From DG towards DQG, one inequality at a time: the o-benzyne radical anion (C₆H₄⁻) with C3–H1 at 2.2 Å, (7e, 7o)

The model geometry is planar C2v, with these bond lengths in Å: C1–C2 1.36; C1–C6, C2–C3 1.38; C3–C4, C5–C6 1.40; C4–C5 1.38; C3–H1, C6–H4 1.10; C4–H2, C5–H3 1.09. Angles: C5–C4–C3 120°, H2–C4–C3 120°, H1–C3–C4 119°. From there C3–H1 is set to 2.2 Å, the pieces moving rigidly. H is the Coulomb Hamiltonian of 7 electrons in the 7 natural orbitals of a ²A′ CASSCF/6-31G solution, with 17 inner orbitals (15 a′, 2 a″) kept full. This finite model is defined by its integrals in double precision, and its lower bounds say nothing about the continuum.

Orbitals (Cs labels; main atomic weights):
1 (a′): σ(C3–C4); C4 2p 39%, C3 2p 30%
2 (a″): π(C2–C3, C3–C4); C3 2p 47%, C4 2p 38%
3 (a′): σ(C3–H1); H1 1s 59%, C3 2p 30%
4 (a′): in-plane π*(C1–C2); C1 2p 57%, C1 2s 15%
5 (a′): σ*(C3–H1); H1 1s 40%, C3 2p 37%
6 (a″): π*(C3–C4); C3 2p 43%, C4 2p 37%
7 (a′): σ*(C3–C4); C3 2p 32%, C4 2p 27%, C4 2s 20%

The determinant Φ with occupations |2221000⟩ and unpaired spins up lies at −229.1257 hartree. E is H's lowest doublet eigenvalue, in millihartree (mEh) from there, and −E will be called the correlation energy. Starting from the DG lower bound, how much does each short violated inequality of type Q buy?

Energy bounds are rounded outwards (lower ones down, upper ones up). The gaps and percentages that follow come from the printed numbers.

⟨H⟩ is linear in the one- and two-electron density matrices (the moments), so its minimum under conditions that every state obeys is a lower bound, here certified in interval arithmetic. The minimizing moments are called the optimum. With annihilators a, occupations n = a†a and their total N, ⟨B†B⟩ ≥ 0 for any linear combination B of monomials aa (D), a†a† (Q) or a†a (G). With S_z = S = 1/2, the sum rules are ⟨X(N↑ − 4)⟩ = ⟨X(N↓ − 3)⟩ = ⟨XS₊⟩ = 0 for X = 1 or a†a.

Full CI (404 ²A′ functions) gives a state Ψ with the leading weights |2221000⟩ 0.849, |2201200⟩ 0.111, |2021020⟩ 0.012, |1121011⟩ 0.0069, |2211100⟩ 0.0041, |2111110⟩ 0.0040 and occupations 1.980, 1.956, 1.759, 1.000, 0.243, 0.043, 0.018. Ψ proves E ≤ −107.82 and is numerically exact, so a lower bound's gap to that is its own slack. DG gives E ≥ −117.21, a gap of 8.7% of the correlation energy, and DQG gives E ≥ −113.20 (5.0%, in 0.8 s). Each step below finds a few monomials that expose a violation in the last optimum, imposes the condition on all their combinations (a small block of its matrix), and minimizes again. Progress is given as a share of the way from DG to DQG. Moments are uncertified, and those of the DG optimum include the occupations 1.976, 1.930, 1.755, 1.000, 0.267, 0.052, 0.021.

Step 1. The optimum violates Q on orbitals 2 [π(C2–C3, C3–C4)], 3 [σ(C3–H1)] and 5 [σ*(C3–H1)]. Take B₁ = a†₅↑a†₅↓, B₂ = a†₃↑a†₃↓ and B₃ = a†₂↑a†₂↓.
rounded mean of | Ψ | DG
B₁†B₁ = (1−n₅↑)(1−n₅↓) = 1 − n₅↑ − n₅↓ + n₅↑n₅↓ | 0.873 | 0.863
B₂†B₂ = (1−n₃↑)(1−n₃↓) = 1 − n₃↑ − n₃↓ + n₃↑n₃↓ | 0.116 | 0.106
B₃†B₃ = (1−n₂↑)(1−n₂↓) = 1 − n₂↑ − n₂↓ + n₂↑n₂↓ | 0.015 | 0.012
B₁†B₂ = a₅↓a₅↑a†₃↑a†₃↓ = a†₃↑a†₃↓a₅↓a₅↑ | −0.316 | −0.319
B₁†B₃ = a₅↓a₅↑a†₂↑a†₂↓ = a†₂↑a†₂↓a₅↓a₅↑ | −0.010 | −0.054
B₂†B₃ = a₃↓a₃↑a†₂↑a†₂↓ = a†₂↑a†₂↓a₃↓a₃↑ | 0.004 | −0.017
For B = B₁ + 2B₂ + 2B₃, the last column gives ⟨B†B⟩ = 0.863 + 4×0.106 + 4×0.012 − 4×0.319 − 4×0.054 − 8×0.017 = −0.293, against 0.125 in Ψ. Then E ≥ −116.67, up by 0.54, and 13% of the way.

Step 2. The optimum violates Q on orbitals 1 [σ(C3–C4)], 3 [σ(C3–H1)] and 5 [σ*(C3–H1)]. Take B₁ = a†₅↑a†₅↓, B₂ = a†₃↑a†₃↓ and B₃ = a†₁↑a†₁↓.
rounded mean of | Ψ | after step 1
B₁†B₁ = (1−n₅↑)(1−n₅↓) = 1 − n₅↑ − n₅↓ + n₅↑n₅↓ | 0.873 | 0.864
B₂†B₂ = (1−n₃↑)(1−n₃↓) = 1 − n₃↑ − n₃↓ + n₃↑n₃↓ | 0.116 | 0.118
B₃†B₃ = (1−n₁↑)(1−n₁↓) = 1 − n₁↑ − n₁↓ + n₁↑n₁↓ | 0.005 | 0.006
B₁†B₂ = a₅↓a₅↑a†₃↑a†₃↓ = a†₃↑a†₃↓a₅↓a₅↑ | −0.316 | −0.319
B₁†B₃ = a₅↓a₅↑a†₁↑a†₁↓ = a†₁↑a†₁↓a₅↓a₅↑ | −0.011 | −0.075
B₂†B₃ = a₃↓a₃↑a†₁↑a†₁↓ = a†₁↑a†₁↓a₃↓a₃↑ | 0.004 | −0.006
For B = B₁ + 2B₂ + 2B₃, the last column gives ⟨B†B⟩ = 0.864 + 4×0.118 + 4×0.006 − 4×0.319 − 4×0.075 − 8×0.006 = −0.264, against 0.081 in Ψ. Then E ≥ −115.94, up by 0.73, and 32% of the way.

Step 3. The optimum violates Q on orbitals 1 [σ(C3–C4)], 3 [σ(C3–H1)] and 5 [σ*(C3–H1)]. Take B₁ = a†₁↑a†₁↓ and B₂ = a†₃↓a†₅↑.
rounded mean of | Ψ | after step 2
B₁†B₁ = (1−n₁↑)(1−n₁↓) = 1 − n₁↑ − n₁↓ + n₁↑n₁↓ | 0.005 | 0.006
B₂†B₂ = (1−n₃↓)(1−n₅↑) = 1 − n₃↓ − n₅↑ + n₃↓n₅↑ | 0.002 | 0.000
B₁†B₂ = a₁↓a₁↑a†₃↓a†₅↑ = a†₃↓a†₅↑a₁↓a₁↑ | 0.000 | −0.025
In the last column B₂ has a mean square of about zero, which by Cauchy–Schwarz leaves no room for such a cross term. For B = B₁ + B₂, ⟨B†B⟩ = 0.006 + 0.000 − 2×0.025 = −0.044, against 0.007 in Ψ. Then E ≥ −115.53, up by 0.41, and 42% of the way.

Step 4. The optimum violates Q on orbitals 1 [σ(C3–C4)], 3 [σ(C3–H1)] and 5 [σ*(C3–H1)]. Take B₁ = a†₁↑a†₁↓ and B₂ = a†₃↑a†₅↓.
rounded mean of | Ψ | after step 3
B₁†B₁ = (1−n₁↑)(1−n₁↓) = 1 − n₁↑ − n₁↓ + n₁↑n₁↓ | 0.005 | 0.006
B₂†B₂ = (1−n₃↑)(1−n₅↓) = 1 − n₃↑ − n₅↓ + n₃↑n₅↓ | 0.003 | 0.001
B₁†B₂ = a₁↓a₁↑a†₃↑a†₅↓ = a†₃↑a†₅↓a₁↓a₁↑ | 0.000 | 0.016
In the last column the cross term's size exceeds the Cauchy–Schwarz limit √(0.006×0.001) = 0.002. For B = B₁ − B₂, ⟨B†B⟩ = 0.006 + 0.001 − 2×0.016 = −0.025, against 0.008 in Ψ. Then E ≥ −115.37, up by 0.16, and 46% of the way.

Step 5. The optimum violates Q on orbitals 2 [π(C2–C3, C3–C4)], 3 [σ(C3–H1)] and 5 [σ*(C3–H1)]. Take B₁ = a†₂↑a†₂↓ and B₂ = a†₃↓a†₅↑.
rounded mean of | Ψ | after step 4
B₁†B₁ = (1−n₂↑)(1−n₂↓) = 1 − n₂↑ − n₂↓ + n₂↑n₂↓ | 0.015 | 0.017
B₂†B₂ = (1−n₃↓)(1−n₅↑) = 1 − n₃↓ − n₅↑ + n₃↓n₅↑ | 0.002 | 0.002
B₁†B₂ = a₂↓a₂↑a†₃↓a†₅↑ = a†₃↓a†₅↑a₂↓a₂↑ | 0.000 | −0.015
In the last column the cross term's size exceeds the Cauchy–Schwarz limit √(0.017×0.002) = 0.006. For B = B₁ + B₂, ⟨B†B⟩ = 0.017 + 0.002 − 2×0.015 = −0.011, against 0.017 in Ψ. Then E ≥ −115.34, up by 0.03, and 47% of the way.

Step 6. The optimum violates Q on orbitals 2 [π(C2–C3, C3–C4)], 3 [σ(C3–H1)], 5 [σ*(C3–H1)] and 6 [π*(C3–C4)]. Take B₁ = a†₆↑a†₆↓, B₂ = a†₂↑a†₂↓ and B₃ = a†₃↑a†₅↓.
rounded mean of | Ψ | after step 5
B₁†B₁ = (1−n₆↑)(1−n₆↓) = 1 − n₆↑ − n₆↓ + n₆↑n₆↓ | 0.971 | 0.969
B₂†B₂ = (1−n₂↑)(1−n₂↓) = 1 − n₂↑ − n₂↓ + n₂↑n₂↓ | 0.015 | 0.018
B₃†B₃ = (1−n₃↑)(1−n₅↓) = 1 − n₃↑ − n₅↓ + n₃↑n₅↓ | 0.003 | 0.002
B₁†B₂ = a₆↓a₆↑a†₂↑a†₂↓ = a†₂↑a†₂↓a₆↓a₆↑ | −0.118 | −0.133
B₁†B₃ = a₆↓a₆↑a†₃↑a†₅↓ = a†₃↑a†₅↓a₆↓a₆↑ | 0.000 | −0.002
B₂†B₃ = a₂↓a₂↑a†₃↑a†₅↓ = a†₃↑a†₅↓a₂↓a₂↑ | 0.000 | 0.009
For B = B₁ + 5B₂ − 4B₃, the last column gives ⟨B†B⟩ = 0.969 + 25×0.018 + 16×0.002 − 10×0.133 + 8×0.002 − 40×0.009 = −0.223, against 0.214 in Ψ. Then E ≥ −115.30, up by 0.04, and 48% of the way.

Step 7. The optimum violates Q on orbitals 3 [σ(C3–H1)] and 5 [σ*(C3–H1)]. For B = a†₃↑a†₅↑, B†B = (1−n₃↑)(1−n₅↑) = 1 − n₃↑ − n₅↑ + n₃↑n₅↑ has the mean 0.001 in Ψ, but −0.003 in that optimum. Then E ≥ −115.22, up by 0.08, and 50% of the way.

Step 8. The optimum violates Q on orbitals 2 [π(C2–C3, C3–C4)], 3 [σ(C3–H1)], 5 [σ*(C3–H1)] and 6 [π*(C3–C4)]. Take B₁ = a†₆↑a†₆↓, B₂ = a†₂↑a†₂↓ and B₃ = a†₃↓a†₅↑.
rounded mean of | Ψ | after step 7
B₁†B₁ = (1−n₆↑)(1−n₆↓) = 1 − n₆↑ − n₆↓ + n₆↑n₆↓ | 0.9714 | 0.9680
B₂†B₂ = (1−n₂↑)(1−n₂↓) = 1 − n₂↑ − n₂↓ + n₂↑n₂↓ | 0.0148 | 0.0189
B₃†B₃ = (1−n₃↓)(1−n₅↑) = 1 − n₃↓ − n₅↑ + n₃↓n₅↑ | 0.0023 | 0.0023
B₁†B₂ = a₆↓a₆↑a†₂↑a†₂↓ = a†₂↑a†₂↓a₆↓a₆↑ | −0.1180 | −0.1327
B₁†B₃ = a₆↓a₆↑a†₃↓a†₅↑ = a†₃↓a†₅↑a₆↓a₆↑ | 0.0000 | 0.0010
B₂†B₃ = a₂↓a₂↑a†₃↓a†₅↑ = a†₃↓a†₅↑a₂↓a₂↑ | −0.0003 | −0.0065
For B = B₁ + 6B₂ + 5B₃, the last column gives ⟨B†B⟩ = 0.9680 + 36×0.0189 + 25×0.0023 − 12×0.1327 + 10×0.0010 − 60×0.0065 = −0.2665, against 0.1277 in Ψ. Then E ≥ −115.18, up by 0.04, and 51% of the way.

Step 9. The optimum violates Q on orbitals 2 [π(C2–C3, C3–C4)], 3 [σ(C3–H1)], 5 [σ*(C3–H1)] and 6 [π*(C3–C4)]. Take B₁ = a†₂↑a†₆↑ and B₂ = a†₃↑a†₅↑.
rounded mean of | Ψ | after step 8
B₁†B₁ = (1−n₂↑)(1−n₆↑) = 1 − n₂↑ − n₆↑ + n₂↑n₆↑ | 0.0017 | 0.0021
B₂†B₂ = (1−n₃↑)(1−n₅↑) = 1 − n₃↑ − n₅↑ + n₃↑n₅↑ | 0.0015 | 0.0000
B₁†B₂ = a₆↑a₂↑a†₃↑a†₅↑ = a†₃↑a†₅↑a₆↑a₂↑ | 0.0005 | 0.0030
In the last column B₂ has a mean square of about zero, which by Cauchy–Schwarz leaves no room for such a cross term. For B = B₁ − B₂, ⟨B†B⟩ = 0.0021 + 0.0000 − 2×0.0030 = −0.0039, against 0.0022 in Ψ. Then E ≥ −115.13, up by 0.05, and 52% of the way.

Step 10. The optimum violates Q on orbitals 1 [σ(C3–C4)], 3 [σ(C3–H1)] and 5 [σ*(C3–H1)]. Take B₁ = a†₃↑a†₃↓, B₂ = a†₁↑a†₁↓ and B₃ = a†₃↑a†₅↓.
rounded mean of | Ψ | after step 9
B₁†B₁ = (1−n₃↑)(1−n₃↓) = 1 − n₃↑ − n₃↓ + n₃↑n₃↓ | 0.1155 | 0.1165
B₂†B₂ = (1−n₁↑)(1−n₁↓) = 1 − n₁↑ − n₁↓ + n₁↑n₁↓ | 0.0048 | 0.0061
B₃†B₃ = (1−n₃↑)(1−n₅↓) = 1 − n₃↑ − n₅↓ + n₃↑n₅↓ | 0.0031 | 0.0027
B₁†B₂ = a₃↓a₃↑a†₁↑a†₁↓ = a†₁↑a†₁↓a₃↓a₃↑ | 0.0041 | 0.0168
B₁†B₃ = −(1 − n₃↑)a†₅↓a₃↓ | −0.0098 | −0.0138
B₂†B₃ = a₁↓a₁↑a†₃↑a†₅↓ = a†₃↑a†₅↓a₁↓a₁↑ | −0.0003 | 0.0041
For B = B₁ − 2B₂ + 3B₃, the last column gives ⟨B†B⟩ = 0.1165 + 4×0.0061 + 9×0.0027 − 4×0.0168 − 6×0.0138 − 12×0.0041 = −0.0340, against 0.0910 in Ψ. Then E ≥ −115.05, up by 0.08, and 54% of the way.

Some later steps, taken in the same way:
step | type | the block's lowest eigenvalue | E ≥ | of the way | gap over −E
15 | Q | −0.0019 | −114.78 | 61% | 6.5%
20 | Q | −0.00046 | −114.75 | 61% | 6.4%
30 | Q | −0.00011 | −114.73 | 62% | 6.4%
40 | Q | −0.000041 | −114.73 | 62% | 6.4%

At step 10, withdrawing the block of step 1, 2, 3, 4, 5, 6, 7, 8, 9 or 10 would cost 0.28, 1.16, 0.35, under 0.01, under 0.01, 0.03, under 0.01, 0.04, 0.04 or 0.08 mEh. After step 40, the whole matrix still has an eigenvalue of −0.014 in Q.